The best shape of cluster for the spinless t–V model on the pyrochlore lattice at n = 1/4

Spinless fermions move on an infinite three-dimensional lattice with sites A, B, C and D in each cell. Each cell's bonds, with the far end's cell offset in brackets, are A–B, A–C, A–D, B–C, B–D, C–D, B–A(1,0,0), C–A(0,1,0), D–A(0,0,1), B–D(1,0,−1), B–C(1,−1,0), C–D(0,1,−1). Each site has six bonds.

  H = Σ_bonds [−t T_ij + V n_i n_j],

with T_ij = c†_i c_j + h.c. and n_i = c†_i c_i. Here t = 1 and V = 0.5. There are n = 1/4 fermions per site, or 1 per cell, and e is the ground-state energy per site.

Which of these clusters of six sites gives the highest lower bound on e? Sites are named by position, so B100 is site B of cell (1,0,0).
  (a) A001 B001 B010 D010 C100 D100
  (b) A001 B001 C001 B010 D010 C100
  (c) A001 B001 C001 B010 D010 D100
  (d) A011 B011 A101 C101 A110 D110
  (e) B001 C001 B010 D010 C100 D100
  (f) A001 B001 C001 A010 B010 D010
  (g) A000 B000 C000 D000 A001 B001
  (h) A000 B000 C000 D000 A001 A010
  (i) A001 B001 C001 D001 D010 A011

Bounds are rounded outwards (lower ones down, upper ones up), and a tiny safety margin can shift even round values. Gaps come from the printed numbers.

Averaging a ground state over the lattice's symmetries keeps its energy and gives equivalent terms equal means. All sites are equivalent. So if a cluster operator h has the same total coefficient, for each type of term, as one cell of H − μ Σ n_i, then 4e − μ = ⟨h⟩, which is at least the lowest level λ of h over all sectors of particle number. Each bound has its own best μ, and a cluster's means refer to a mixture of the lowest states of h with the right density. A cell has twelve bonds, so with the sites numbered as listed, equal weights are:
cluster | bonds | shape | weight of a bond | of a site
(a) | 12 26 34 35 56 | path | 12/5 | 2/3
(b) | 12 13 23 35 45 46 | triangle, three dangling sites | 2 | 2/3
(c) | 12 13 23 26 35 45 | triangle, three dangling sites | 2 | 2/3
(d) | 12 24 26 34 46 56 | triangle, three dangling sites | 2 | 2/3
(e) | 12 16 24 34 35 56 | 6-ring | 2 | 2/3
(f) | 12 13 23 36 45 46 56 | two triangles | 12/7 | 2/3
(g) | 12 13 14 23 24 34 45 56 | four triangles, two dangling sites | 3/2 | 2/3
(h) | 12 13 14 23 24 34 36 45 | four triangles, two dangling sites | 3/2 | 2/3
(i) | 12 13 14 23 24 34 35 36 56 | five triangles | 4/3 | 2/3

Upper bounds come from trial states. Uncorrelated sites, filled at random, have energy 0.09375. A Hartree–Fock state with about equal densities on all sites gives e ≤ −0.8924. Separate rods holding 37/48 of the bonds, in matrix-product states of bond dimension 50, give e ≤ −0.7915. A gap is the distance from a lower bound to −0.8924, relative to the energy 0.09375 + 0.8924 ≈ 0.9862 gained over the uncorrelated sites.

Each bound is at its best μ. N lists the particle numbers in one optimal mixture, with uncertified probabilities.
cluster | equal weights | optimized weights | gap | N | seconds
(a) | −1.4393 | −1.3800 | 49% | 1 (0.50), 2 (0.50) | <0.1
(b) | −1.4402 | −1.3392 | 45% | 1 (0.504), 2 (0.492), others (0.004) | 0.1
(c) | −1.4183 | −1.3064 | 42% | 1 (0.50), 2 (0.50) | 0.1
(d) | −1.3221 | −1.2619 | 37% | 1 (0.50), 2 (0.50) | <0.1
(e) | −1.2316 | −1.2316 | 34% | 1 (0.50), 2 (0.50) | <0.1
(f) | −1.3913 | −1.2811 | 39% | 1 (0.539), 2 (0.428), 3 (0.027), 4 (0.006) | <0.1
(g) | −1.3538 | −1.2298 | 34% | 1 (0.50), 2 (0.50) | <0.1
(h) | −1.2698 | −1.1757 | 29% | 1 (0.50), 2 (0.50) | 0.1
(i) | −1.2839 | −1.1177 | 23% | 1 (0.566), 2 (0.376), 3 (0.050), 4 (0.008) | <0.1

Cluster (i) is best after optimization, while with equal weights (e) is best. Reweighting helps (i) most, by 0.1662.

The weights of (a), at μ = −4.21, round to
  h = −2.86(T_12 + T_34)/2 − 5.71(T_26 + T_35)/2 − 3.43 T_56 + 1.61(n_1 n_2 + n_3 n_4)/2 + 2.74(n_2 n_6 + n_3 n_5)/2 + 1.65 n_5 n_6 + 1.77(n_1 + n_4)/2 + 6.03(n_2 + n_3)/2 + 9.04(n_5 + n_6)/2.
With 0, 1, 2, … fermions the lowest levels are about 0.00, −1.311, −1.309, −0.08, 3.51, 10.67, 22.84. The proved minimum gives e ≥ [−1.3111 − 4.21]/4 ≥ −1.3803. A separate certificate, not shown, has less rounded coefficients, and its own minimum over all particle numbers gives −1.3800.

The weights of (h), at μ = −1.29, round to
  h = −0.38 T_12 − 3.98(T_13 + T_14 + T_23 + T_24)/4 − 2.68 T_34 − 4.96(T_36 + T_45)/2 + 0.39 n_1 n_2 + 3.33(n_1 n_3 + n_1 n_4 + n_2 n_3 + n_2 n_4)/4 + 1.51 n_3 n_4 + 0.77(n_3 n_6 + n_4 n_5)/2 − 1.8(n_1 + n_2)/2 + 5.08(n_3 + n_4)/2 + 1.88(n_5 + n_6)/2.
The levels are about 0.00, −3.411, −3.415, −3.36, −3.07, 1.63, 11.16. The proved minimum gives e ≥ [−3.4148 − 1.29]/4 = −1.1762. A separate certificate with less rounded coefficients gives −1.1757.

For (i), at μ = −0.82, h is the sum over rows of the coefficient times the average of the operators.
operators | equal share | mean at equal shares (uncertified) | optimized coefficient, rounded
T_ij, total −12:
  T_12, T_14, T_24 | 1/3 | 0.48 | −0.69
  T_13, T_23, T_34 | 1/3 | 0.42 | −5.98
  T_35, T_36 | 2/9 | 0.37 | −5.6
  T_56 | 1/9 | 0.48 | 0.27
n_i n_j, total 6:
  n_1 n_2, n_1 n_4, n_2 n_4 | 1/3 | 0.00 | 0.26
  n_1 n_3, n_2 n_3, n_3 n_4 | 1/3 | 0.03 | 5.34
  n_3 n_5, n_3 n_6 | 2/9 | 0.03 | 0.41
  n_5 n_6 | 1/9 | 0.00 | −0.01
n_i, total 3.28:
  n_1, n_2, n_4 | 1/2 | 0.24 | −2.07
  n_3 | 1/6 | 0.30 | 4.9
  n_5, n_6 | 1/3 | 0.24 | 0.45
The levels are about 0.00, −3.650, −3.651, −3.655, −3.654, −3.637, 9.28. The proved minimum gives e ≥ [−3.6553 − 0.82]/4 ≥ −1.1189. A separate certificate with less rounded coefficients gives −1.1177. Equal weights let ⟨T_56⟩ exceed ⟨T_35⟩ by 0.11, and the optimum brings both to about 0.38.

The gap 0.2253 of (i) splits among the terms of H by the difference of their uncertified means:
term | coefficient per site | mean in the bound | in the best trial state | part of the gap
T_ij | −3 | 0.3841 | 0.3162 | 0.2037
n_i n_j | 1.5 | 0.0231 | 0.0375 | 0.0216

Two shapes can share H, each adding its own λ. Pairing (i) with (a), (b), (c), (d), (e), (f), (g) or (h) gains nothing at this precision.

Result: −1.1177 ≤ e ≤ −0.8924, a gap of 23%. The lower bound comes from the separate certificate for cluster (i).

With V set to zero, the optimized bounds become (a) −1.3914, (b) −1.3548, (c) −1.3252, (d) −1.2849, (e) −1.2501, (f) −1.3023, (g) −1.2564, (h) −1.2066 and (i) −1.1539, so the lead is unchanged.